Closing an energy window from both sides: 9 electrons in 8 orbitals of H₃C···Cl···SiH₃ with Cl 2.98 Å from C and 2.23 Å from Si

The reacting complex H₃C···Cl···SiH₃, with Cl 2.98 Å from C and 2.23 Å from Si, in a straight line. Bond lengths in Å: C–H3, C–H5 1.08. We keep 9 electrons in 8 localized ROHF/cc-pVDZ orbitals of the doublet, and freeze the other 34. Filled in the mean field: 1 = σ(C–H5), 2 = σ(C–H3), 3 = σ(Cl–Si), 4 = p(Cl). Half filled: 5 = sp(C). Empty: 6 = σ*(Cl–Si), 7 = σ*(C–H3), 8 = σ*(C–H5).

H = Σ h_pq E_pq + ½ Σ (pq|rs)(E_pq E_rs − δ_qr E_ps), where E_pq = a_p†a_q + b_p†b_q, and a and b annihilate up and down electrons. Our bounds are for this finite model, defined by these rounded integrals, with h_pq = h_qp, (pq|rs) = (qp|rs) = (rs|pq) and all others zero. Repulsion integrals under 8 were replaced by their mean field. All energies are in millihartree.
h11 = −3179, h22 = −3177, h33 = −2804, h44 = −2623, h55 = −2891, h66 = −1731, h77 = −2301, h88 = −2302, h12 = −162, h13 = 6, h14 = −4, h15 = −66, h17 = −54, h18 = −296, h23 = 6, h24 = 2, h25 = −66, h27 = −297, h28 = −54, h35 = 55, h36 = −327, h56 = −93, h57 = 16, h58 = 16, h67 = −7, h68 = −7, h78 = 6
(11|11) = 697, (11|22) = 403, (11|33) = 136, (11|44) = 157, (11|55) = 460, (11|66) = 119, (11|77) = 416, (11|88) = 631, (22|22) = 697, (22|33) = 136, (22|44) = 156, (22|55) = 460, (22|66) = 119, (22|77) = 631, (22|88) = 416, (33|33) = 573, (33|44) = 440, (33|55) = 165, (33|66) = 387, (33|77) = 134, (33|88) = 134, (44|44) = 513, (44|55) = 192, (44|66) = 307, (44|77) = 155, (44|88) = 155, (55|55) = 581, (55|66) = 142, (55|77) = 460, (55|88) = 460, (66|66) = 356, (66|77) = 118, (66|88) = 118, (77|77) = 626, (77|88) = 425, (88|88) = 626
(12|12) = 15, (15|15) = 37, (17|17) = 21, (18|18) = 148, (25|25) = 37, (27|27) = 148, (28|28) = 21, (34|34) = 39, (36|36) = 76, (46|46) = 11, (57|57) = 30, (58|58) = 30, (78|78) = 21
(11|12) = 19, (11|15) = −10, (11|27) = 91, (11|28) = 32, (11|35) = −17, (11|36) = 18, (11|56) = 30, (11|57) = −31, (11|58) = 27, (22|12) = 19, (22|17) = 32, (22|18) = 91, (22|25) = −10, (22|35) = −17, (22|36) = 18, (22|56) = 30, (22|57) = 27, (22|58) = −31, (33|15) = 9, (33|18) = 8, (33|25) = 9, (33|27) = 8, (33|35) = 22, (33|36) = 64, (33|56) = −13, (44|15) = 12, (44|18) = 10, (44|25) = 12, (44|27) = 11, (44|35) = 8, (44|36) = 90, (55|12) = 10, (55|15) = 34, (55|18) = 101, (55|25) = 34, (55|27) = 101, (55|35) = −24, (55|36) = 26, (55|56) = 37, (55|78) = −18, (66|35) = 16, (66|56) = −15, (77|12) = 12, (77|17) = 23, (77|18) = 97, (77|25) = −13, (77|35) = −17, (77|36) = 18, (77|56) = 30, (77|57) = 16, (77|58) = −23, (88|12) = 12, (88|15) = −13, (88|27) = 97, (88|28) = 23, (88|35) = −17, (88|36) = 18, (88|56) = 30, (88|57) = −23, (88|58) = 16
(12|17) = 15, (12|18) = 10, (12|27) = 10, (12|28) = 15, (12|78) = 13, (15|17) = −10, (15|18) = 22, (15|25) = 15, (15|58) = 19, (15|78) = −8, (17|28) = 13, (17|78) = 18, (18|27) = 39, (18|56) = 10, (18|58) = −19, (25|27) = 22, (25|28) = −10, (25|57) = 19, (25|78) = −8, (27|56) = 10, (27|57) = −19, (28|78) = 18, (34|46) = 14

We want a narrow window on the energy E of the lowest doublet. Is the lower bound or the trial state more at fault? The variational 2-RDM (two-electron reduced density matrix) lower bound, or bootstrap, is a semidefinite program. Its unknowns are the one- and two-body moments (expectation values), and it minimizes ⟨H⟩ under conditions that the true state meets. The moments that it finds, the minimizer, need not be those of any state. They can be taken real, and averaged over spin rotations. For an open shell, averaging over rotations makes the program smaller but the bound weaker. We start with the sum rules ⟨N⟩ = 9, ⟨E_pq N⟩ = 9⟨E_pq⟩ and ⟨S²⟩ = ¾, and with ⟨O†O⟩ ≥ 0 for every O that removes two electrons (the P condition), adds two (Q) or moves one (G). At each step we try further conditions, going on to larger ones, up to a limit, if none gains much. We shortlist them by their results, and from that list keep the cheapest that gains at least nine tenths as much as the best. We then try some larger trial states, and take the smallest that would gain more than that condition did. As if full CI were out of reach, we allow at most 1999 coefficients.

For orbital 1, say, α1 = a1†a1, β1 = b1†b1, α1′ = 1 − α1, n1 = E11, m1 = 2 − n1, q1 = n1 − 1, S1 is its spin, and z1, s1 and d1 project on zero, single and double occupation. A configuration lists the number of electrons in each orbital. The upper bound comes from a cheap configuration-interaction (CI) trial state, here CI in the configurations 22221000, 02221002, 20221020, 22021200, 11221011, 12221001, 21221010, 02222001 and 20222010, at −15927.014. Its main configurations, with their weights rounded down, are 22221000 97.8%, 02221002 0.69%, 20221020 0.69%, 22021200 0.33%, 12221001 0.11%, 21221010 0.11%. We start from the minimizer's likeliest configuration, and add others, now and later, in order of their gains in perturbation theory. Numbers are computed in floating point unless they are called proved. Proved bounds are rounded outwards. Unproved energies and gains can be off by 1 in their last digit, as we round them so that they add up. Working uses the printed numbers, an expectation value given without working uses the unrounded moments, and a 0 may be a small number rounded.

Step 1. P, Q and G give −15934.849, which leaves a gap of 7.835. We show a few of the moments, rounded, in units of 10⁻⁴. We mostly pick ones that differ a lot from the trial state's, or that a test below depends on.
moment | meaning | trial state | minimizer
d7 | σ*(C–H3) doubly occupied | 70 | 106
z4 | p(Cl) empty | 0 | 1
m1n7 | holes in σ(C–H5) times electrons in σ*(C–H3) | 11 | 87
m2n8 | holes in σ(C–H3) times electrons in σ*(C–H5) | 11 | 87
q5n6 | excess electrons in sp(C) times electrons in σ*(Cl–Si) | 0 | −22
E72² | a pair from σ(C–H3) to σ*(C–H3) | −1653 | −1827
E52E75 | electrons from σ(C–H3) to sp(C) and from sp(C) to σ*(C–H3) | −443 | −848
Against the trial state, the minimizer changes the terms of H that move no electrons by +10.23. Among the others, it saves most on moving a pair from σ(C–H3) to σ*(C–H3) (−2.57), then a pair from σ(C–H5) to σ*(C–H5) (−2.57), then an electron from σ(C–H5) to σ*(C–H5) (−1.60).

Erdahl's T1 condition is ⟨O†O + OO†⟩ ≥ 0 for any sum O of products of three annihilators. The three-body terms cancel. T2 is like T1, but for products of a creator followed by two annihilators. The negative eigenvalues of the whole T1 matrix, over spin orbitals, add up to −931 in those units, with most weight on products of the orbitals 158 (12%), 257 (12%), 127 (6%) and 128 (6%). Those of T2 add up to −4097, led by 8†58 (4%), 7†57 (4%), 5†18 (4%) and 5†27 (4%).

To find the numbered tests, we scan thousands of simple inequalities at the minimizer, and pick a few that it breaks, favouring short ones with a large estimated gain.

(1) An odd number of electrons in σ*(Cl–Si) leaves a net spin. With Y = 2 q5 + n6 − 1 and T = 2 S4 − S6, Y + 2Tz is odd, so its square is at least 1, and averaging over rotations gives 3Y² + 4T² ≥ 3.
⟨Y²⟩ = ⟨5 − 4 q5 − n6 − 4 s5 + 2 d6 + 4 q5n6⟩ = 50000 − 4(3) − 83 − 4(9990) + 2(40) + 4(−22) = 9937
⟨T²⟩ = ⟨3 s4 + ¾ s6 − 4 S4·S6⟩ = 3(0) + ¾(4) − 4(0) = 3
⟨3Y² + 4T² − 3⟩ = 3(9937) + 4(3) − 30000 = −177, which is impossible. The trial state gives 0.

(2) This tests the amplitude for moving an electron from σ(C–H3) to σ*(C–H3) with the T2 operators u = b7†a2a7 and v = b5†a5a7, writing (u,v) for ⟨u†v + vu†⟩.
(u,u) = ⟨α2α7β7′ + α2′α7′β7⟩ = ⟨½ n7 − d7 + ⅔ S2·S7⟩ = ½(217) − 106 + ⅔(−2) ≈ 1.2
(v,v) = ⟨α5β5′α7 + α5′β5α7′⟩ = ⟨½ s5 + ⅔ S5·S7⟩ = ½(9990) + ⅔(−1) ≈ 4994
(u,v) = ⟨−a5†b7†b5a2⟩ = ⟨−⅙ E72 − ⅙ E72q5 − ⅓ E52E75⟩ = −⅙(16) − ⅙(−4) − ⅓(−848) ≈ 281
For O = 20u − v, (O,O) = 400(1.2) + 4994 − 40(281) = −5766, which is impossible. The trial state gives 3627.

T2′ extends T2 by letting each of its two squares add its own single annihilators, on any of the same orbitals, to O. Braces limit O to some orbitals. Three sets in braces give the orbitals for each of O's three factors.
A condition's cost is its number of Lagrange multipliers: one for an equation or inequality, and r(r + 1)/2 for each spin block with r rows, which makes 6304 for P, Q and G. Its least eigenvalue is that of its matrix at the current minimizer, in the moments' units, with a row for each distinct product of operators. Its gain is the rise in the bound when we add it and solve again.
To search for good orbitals for a type of condition, we estimate the gains of many choices, solve with up to three of the most promising, and list the best. Other candidates may just take the orbitals of a numbered test. In all we solve with 8 conditions, and list 5.
condition | cost | least eigenvalue | gain
T2 on {5,7}†{7}{2,5} | 46 | −15 | 0.227
T2 on {1,8}†{5}{1,5,8} | 65 | −53 | 1.047
T2′ on {1,2} | 81 | −8.5 | 0.079
T1 on {1,2}{7,8}{2,7,8} | 115 | −17 | 0.966
(1) for every choice of orbitals | 336 | – | 0.012
We keep T2 on {1,8}†{5}{1,5,8}, and the gap falls to 6.788.

We can also lower the upper bound. The trial state has 15 coefficients, one for each spin-adapted configuration, and we try some with more.
trial state | coefficients | fall in energy
the same CI with 12220002, 21220020, 00221022, 02221020, 20221002, 12220101, 21220110 and 11221002 added | 26 | 1.460
CISD (up to two electrons moved from 22221000) | 278 | 1.766
multireference CISD (up to two electrons moved from 22221000 or 02221002) | 470 | 2.119
CISDT (up to three electrons moved from 22221000) | 984 | 1.861
We move to the same CI with 12220002, 21220020, 00221022, 02221020, 20221002, 12220101, 21220110 and 11221002 added, at −15928.474, and the gap falls to 5.328.

Step 2.
moment | meaning | trial state | minimizer
d7 | σ*(C–H3) doubly occupied | 74 | 105
m1n7 | holes in σ(C–H5) times electrons in σ*(C–H3) | 16 | 89
n7n8 | electrons in σ*(C–H3) times electrons in σ*(C–H5) | 13 | 85
S1·S7 | spin correlation of σ(C–H5) and σ*(C–H3) | 3 | 6
E72² | a pair from σ(C–H3) to σ*(C–H3) | −1677 | −1815

The negative eigenvalues of T1 add up to −931, led by 257 (13%), 158 (8%), 127 (7%) and 128 (6%). Those of T2 add up to −3738, led by 7†57 (5%), 5†27 (4%), 7†27 (4%) and 2†27 (4%).

(3) W = S7·S8 − S1·S7 vanishes unless σ*(C–H3) has an unpaired electron. If only orbital 8 has one too, W ≥ −¾, and if only 1 has, W ≥ −¼. If both have, W is 0 in the quartet and ±½√3 in the doublets. So, rounding down, W ≥ −⅞ s7.
⟨⅞ s7 + S7·S8 − S1·S7⟩ = ⅞(8) + (−7) − 6 = −6, which is impossible. The trial state gives 13.9. Mixing in 6/19.9 ≈ 30% of the trial state would repair it, so alone it can close at most that much of the gap.

(4) This tests the amplitude for moving an electron from σ(C–H3) to σ*(C–H3) with the T2 operators u = b7†a2a7, v = b8†a2a8 and w = b5†a5a7.
(u,u) = ⟨α2α7β7′ + α2′α7′β7⟩ = ⟨½ n7 − d7 + ⅔ S2·S7⟩ = ½(217) − 105 + ⅔(−2) ≈ 2.2
(v,v) = ⟨α2α8β8′ + α2′α8′β8⟩ = ⟨½ n8 − d8 + ⅔ S2·S8⟩ = ½(203) − 88 + ⅔(4) ≈ 16.2
(w,w) = ⟨α5β5′α7 + α5′β5α7′⟩ = ⟨½ s5 + ⅔ S5·S7⟩ = ½(9972) + ⅔(1) ≈ 4987
(u,v) = ⟨−a7†b8†b7a8⟩ = ⟨⅔ S7·S8⟩ = ⅔(−7) ≈ −4.7
(u,w) = ⟨−a5†b7†b5a2⟩ = ⟨−⅙ E72 − ⅙ E72q5 − ⅓ E52E75⟩ = −⅙(19) − ⅙(−7) − ⅓(−824) ≈ 273
(v,w) = 0
For O = 20u + 4v − w, (O,O) = 400(2.2) + 16(16.2) + 4987 + 160(−4.7) − 40(273) − 8(0) ≈ −5546, which is impossible. The trial state gives 3208. So alone it can close at most 5546/8754 ≈ 63% of the gap.

Doublet or quartet limits O to that spin. We can ask that a few orbitals have a positive reduced density matrix, with only the electron numbers and spins that the other orbitals can complete. Its higher moments are new unknowns, shared with any other condition on those orbitals. A density matrix has a row for each allowed state. Higher moments are chosen to make the least eigenvalue as large as possible, even where kept conditions share them.
We solve with 11 conditions, and list 8.
condition | cost | least eigenvalue | gain
(3) alone | 1 | – | 0.029
(4) alone | 1 | – | 0.240
density matrix of {2,5,7} | 105 | −4.7 | 1.192
T1 on {1,2}{7,8}{2,7,8} | 115 | −15 | 0.665
quartet T2 on {2,5,7,8} | 300 | −26 | 0.842
(3) for every choice of orbitals | 336 | – | 0.032
T2 on {5,7,8}†{2,5}{7,8} | 378 | −18 | 0.381
T2′ on {2,5,7} | 606 | −60 | 1.136
We keep the density matrix of {2,5,7}, and the gap falls to 4.136.

trial state | coefficients | fall in energy
the same CI with 11221020 and 22201200 added | 29 | 0.191
the same CI with 11221020, 22201200, 02021202 and 20021220 added | 31 | 0.340
the same CI with 11221020, 22201200, 02021202, 20021220, 20222001, 02222010, 22121100 and 01221012 added | 37 | 0.570
multireference CISD (up to two electrons moved from 22221000 or 02221002) | 470 | 0.659
The condition gained more, so the trial state stays.

Step 3.
moment | meaning | trial state | minimizer
z1 | σ(C–H5) empty | 77 | 97
n6n7 | electrons in σ*(Cl–Si) times electrons in σ*(C–H3) | 1 | 60
n6n8 | electrons in σ*(Cl–Si) times electrons in σ*(C–H5) | 1 | 58
E21 | an electron from σ(C–H5) to σ(C–H3) | 11 | 62
E72² | a pair from σ(C–H3) to σ*(C–H3) | −1677 | −1770
Against the trial state, the minimizer changes the terms of H that move no electrons by +7.06. Among the others, it saves most on moving a pair from σ(C–H3) to σ*(C–H3) (−1.38), then an electron from σ(C–H5) to σ(C–H3) (−1.29), then two electrons from σ(C–H5) and σ(C–H3) to σ*(C–H3) and σ*(C–H5) (−1.14).

The negative eigenvalues of T1 add up to −744, led by 158 (8%), 178 (8%), 257 (8%) and 278 (8%). Those of T2 add up to −3076, led by 7†18 (3%), 8†27 (3%), 5†18 (3%) and 1†18 (3%).

(5) This tests the amplitude for moving an electron from σ(C–H5) to σ(C–H3) with the T2 operators u = b1†a1a2 and v = b2†a1a2.
(u,u) = ⟨α1β1′α2 + α1′β1α2′⟩ = ⟨½ m1 − z1 + ⅔ S1·S2⟩ = ½(220) − 97 + ⅔(−10) ≈ 6.3
(v,v) = ⟨α1α2β2′ + α1′α2′β2⟩ = ⟨½ m2 − z2 + ⅔ S1·S2⟩ = ½(215) − 93 + ⅔(−10) ≈ 7.8
(u,v) = ⟨−b2†b1 + b2†b1α1′ + b2†b1α2′⟩ = ⟨−½ E21 + ½ m2E21 + ½ E21m1⟩ = −½(62) + ½(11) + ½(10) = −20.5
For O = u + v, (O,O) = 6.3 + 7.8 + 2(−20.5) = −26.9, which is impossible. The trial state gives 16.7.

We solve with 8 conditions, and list 6.
condition | cost | least eigenvalue | gain
T2 on {1,2}†{1}{2} | 13 | −14 | 0.159
(5) for every choice of orbitals | 28 | – | 0.159
quartet T2 on {1,2,5,8} | 300 | −18 | 0.408
T2′ on {2,5,7} | 606 | 0.28 | 0.000
T1 on {1,7,8}{1,2,5,8}{2,5,7,8} | 796 | −31 | 2.142
density matrix of {1,2,5,8} | 944 | −0.47 | 1.527
The last addition has cut the gain of T2′ on {2,5,7} from 1.136 to 0.000. We keep T1 on {1,7,8}{1,2,5,8}{2,5,7,8}, and the gap falls to 1.994.

trial state | coefficients | fall in energy
the same CI with 11221020, 22201200, 02021202 and 20021220 added | 31 | 0.340
CI with at most one singly occupied orbital | 280 | −3.573
multireference CISD (up to two electrons moved from 22221000, 02221002 or 20221020) | 657 | 0.791
CISDTQ (up to four electrons moved from 22221000) | 1835 | 0.842
The condition gained more, so the trial state stays.

Step 4.
moment | meaning | trial state | minimizer
z3 | σ(Cl–Si) empty | 33 | 39
m1n6 | holes in σ(C–H5) times electrons in σ*(Cl–Si) | 1 | 49
n6n7 | electrons in σ*(Cl–Si) times electrons in σ*(C–H3) | 1 | 47
S3·S5 | spin correlation of σ(Cl–Si) and sp(C) | 0 | 9
E63² | a pair from σ(Cl–Si) to σ*(Cl–Si) | −1137 | −1251

The negative eigenvalues of T1 add up to −308, led by 356 (11%), 136 (8%), 128 (6%) and 158 (5%). Those of T2 add up to −1451, led by 6†56 (3%), 8†18 (3%), 5†36 (3%) and 5†18 (3%).

(6) The spin of sp(C) can couple to σ(Cl–Si) only while that holds one electron, and S3·S5 is −¾ in a singlet and ¼ in a triplet. So S3·S5 ≤ ¼ s3.
⟨¼ s3 − S3·S5⟩ = ¼(2) − 9 = −8.5, which is impossible. The trial state gives 0.

We solve with 21 conditions, and list 9. From a long list like this one we also drop some at random, but never the best of all.
condition | cost | least eigenvalue | gain
density matrix of {3,5} | 15 | −4.3 | 0.020
density matrix of {3,5,6} | 105 | −1.1 | 0.063
T2′ on {3,5,6} | 606 | −12 | 0.056
density matrix of {1,2,5,8} | 944 | −0.14 | 0.306
T2′ on {1,2,3,6,7}†{3,5,6}{3,5,6} | 1773 | −18 | 0.191
T1 on {1,2,4,5,7,8} | 2695 | −4.8 | 0.109
T2′ on {1,2,5,8} | 2928 | −6.5 | 0.112
quartet T2 on {1,2,5,7,8}†{1,3,5,6,7,8}{2,3,5,6,7,8} | 5565 | −9.3 | 0.310
T1 on {1,2,3,5,6,7,8} | 6958 | −17 | 0.321
We keep the density matrix of {1,2,5,8}, and the gap falls to 1.688.

trial state | coefficients | fall in energy
CI with a fixed number of electrons in each group of orbitals (2 in {1,8}, 2 in {2,7}, 2 in {3,6}, 2 in {4}, 1 in {5}) | 76 | −1.827
CISDT (up to three electrons moved from 22221000) | 984 | 0.401
CI with at most three singly occupied orbitals | 1400 | −1.168
CISDTQ (up to four electrons moved from 22221000) | 1835 | 0.842
We move to CISDT (up to three electrons moved from 22221000), at −15928.875, and the gap falls to 1.287.

Step 5.
moment | meaning | trial state | minimizer
m3n7 | holes in σ(Cl–Si) times electrons in σ*(C–H3) | 0 | 47
n6n7 | electrons in σ*(Cl–Si) times electrons in σ*(C–H3) | 1 | 54
S3·S5 | spin correlation of σ(Cl–Si) and sp(C) | 0 | 3
S6·S8 | spin correlation of σ*(Cl–Si) and σ*(C–H5) | 0 | 2
E81² | a pair from σ(C–H5) to σ*(C–H5) | −1670 | −1722
Against the trial state, the minimizer changes the terms of H that move no electrons by +2.94. Among the others, it saves most on moving a pair from σ(C–H5) to σ*(C–H5) (−0.77), then a pair from σ(C–H3) to σ*(C–H3) (−0.76), then a pair from σ(Cl–Si) to σ*(Cl–Si) (−0.70).

The negative eigenvalues of T1 add up to −263, led by 356 (13%), 136 (8%), 236 (7%) and 257 (7%). Those of T2 add up to −1090, led by 6†56 (4%), 5†36 (3%), 6†36 (3%) and 5†27 (3%).

(7) Let T = S3 + S4 + S6, the spin of σ(Cl–Si), p(Cl) and σ*(Cl–Si), and R = S − T. They must couple to spin ½, so T·S = ½(S² + T² − R²) is 0 if T² = 0, and otherwise has these ranges: T² = ¾, −¼ to ¾; T² = 2, −½ to 1; T² = 15/4, −¾ to 5/4. So T² − T·S ≥ 0.
⟨T·R⟩ = ⟨S1·S3 + S2·S3 + S3·S5 + S3·S7 + S3·S8 + S1·S4 + S2·S4 + S4·S5 + S4·S7 + S4·S8 + S1·S6 + S2·S6 + S5·S6 + S6·S7 + S6·S8⟩ = 0 + 1 + 3 + 1 + 0 + 0 + 0 + 0 + 0 + 0 + 1 + 1 + (−4) + 1 + 2 = 6
With T·S = T² + T·R, ⟨T² − T·S⟩ = ⟨−T·R⟩ = −6, which is impossible. The trial state gives 0.

We solve with 9 conditions, and list 7.
condition | cost | least eigenvalue | gain
(7) alone | 1 | – | 0.039
(7) for every choice of orbitals | 56 | – | 0.039
density matrix of {1,2,5,7} | 944 | −0.06 | 0.215
T1 on {2,5,6,8}{1,2,3,6,7,8}{1,3,5,6,7,8} | 6055 | −19 | 0.176
T1 on {1,2,3,5,6,7,8} | 6958 | −19 | 0.193
T2′ on {1,2,5,7,8} | 10455 | −8.6 | 0.368
quartet T2 on {1,2,3,5,6,7,8} | 10878 | −9.0 | 0.178
We keep T2′ on {1,2,5,7,8}, and the gap falls to 0.919.

trial state | coefficients | fall in energy
the same CI with 00221022, 02021202 and 20021220 added | 987 | 0.378
the same CI with 00221022, 02021202, 20021220, 11021211, 00222012, 00222021, 10220022 and 01220022 added | 996 | 0.414
CISDTQ (up to four electrons moved from 22221000) | 1835 | 0.441
We move to the same CI with 00221022, 02021202 and 20021220 added, at −15929.253, and the gap falls to 0.541.

Step 6.
moment | meaning | trial state | minimizer
d6 | σ*(Cl–Si) doubly occupied | 37 | 40
z3 | σ(Cl–Si) empty | 36 | 39
n6n7 | electrons in σ*(Cl–Si) times electrons in σ*(C–H3) | 2 | 41
n6n8 | electrons in σ*(Cl–Si) times electrons in σ*(C–H5) | 2 | 41
E63² | a pair from σ(Cl–Si) to σ*(Cl–Si) | −1193 | −1245

The negative eigenvalues of T1 add up to −185, led by 356 (15%), 236 (6%), 136 (5%) and 556 (5%). Those of T2 add up to −824, led by 6†36 (4%), 6†56 (4%), 5†36 (4%) and 3†35 (3%).

(8) An odd number of electrons in sp(C) leaves a net spin. With Y = q5 and T = 2 S3 + S5 + 2 S6, Y + 2Tz is odd, so 3Y² + 4T² ≥ 3.
⟨Y²⟩ = ⟨1 − s5⟩ = 10000 − 9985 = 15
⟨T²⟩ = ⟨3 s3 + ¾ s5 + 3 s6 + 4 S3·S5 + 8 S3·S6 + 4 S5·S6⟩ = 3(2) + ¾(9985) + 3(2) + 4(−1) + 8(−1) + 4(−4) ≈ 7473
⟨3Y² + 4T² − 3⟩ = 3(15) + 4(7473) − 30000 = −63, which is impossible. The trial state gives 27.7. So alone it can close at most 63/90.7 ≈ 69% of the gap.

We solve with 8 conditions, and list 7.
condition | cost | least eigenvalue | gain
(8) alone | 1 | – | 0.002
(8) for every choice of orbitals | 168 | – | 0.002
density matrix of {1,2,5,7} | 944 | 0 | 0.011
density matrix of {1,2,3,5} | 944 | −0.25 | 0.102
T2 on {1,2,3,5,6,8}†{3,6}{3,5,6} | 1347 | −26 | 0.119
T2′ on {1,2,3,5,6} | 10455 | −43 | 0.176
quartet T2 on {1,2,3,5,6,7,8} | 10878 | −8.2 | 0.065
We keep T2′ on {1,2,3,5,6}, and the gap falls to 0.365.

trial state | coefficients | fall in energy
the same CI with 11021211, 00222012 and 00222021 added | 994 | 0.025
the same CI with 11021211, 00222012, 00222021, 10220022, 01220022, 10220121, 01220112 and 20022210 added | 1001 | 0.046
CISDTQ (up to four electrons moved from 22221000) | 1835 | 0.063
The condition gained more, so the trial state stays.

We stop here, as the conditions' gains have become small next to their total so far.

These six additions cost 22820. Leaving out each addition in turn would lose 0.000, 0.000, 0.028, 0.009, 0.364 and 0.176. So the density matrix of {2,5,7}, for one, could now be dropped. For comparison, with the last trial state, P, Q and G would leave 0.880 with all of T1 at a cost of 15792, or 0.130 with all of T2′ at a cost of 164856.

For the member of the multiplet with Sz = S, which S₊ annihilates, instead of the average over rotations, P, Q and G alone would cost 18200 and leave an energy gap of 2.045.

For the conditions that we kept, the Lagrange multipliers write H as a constant plus terms with nonnegative expectation values (a sum-of-squares certificate, too long to print). Rounding them and the trial state, checking in exact arithmetic and rounding the result outwards proves −15929.619 ≤ E ≤ −15929.252.
Evaluating the certificate in the trial state shows where the remaining gap is, rounded so as to add up: 0.007 in P, 0.007 in Q, 0.203 in G, 0.001 in the density matrix of {2,5,7}, 0.009 in T1 on {1,7,8}{1,2,5,8}{2,5,7,8}, 0.011 in the density matrix of {1,2,5,8}, 0.089 in T2′ on {1,2,5,7,8} and 0.038 in T2′ on {1,2,3,5,6}. The other condition has under 0.001. Full CI, which is affordable here, gives −15929.317, so 0.064 of the gap is the trial state's own error.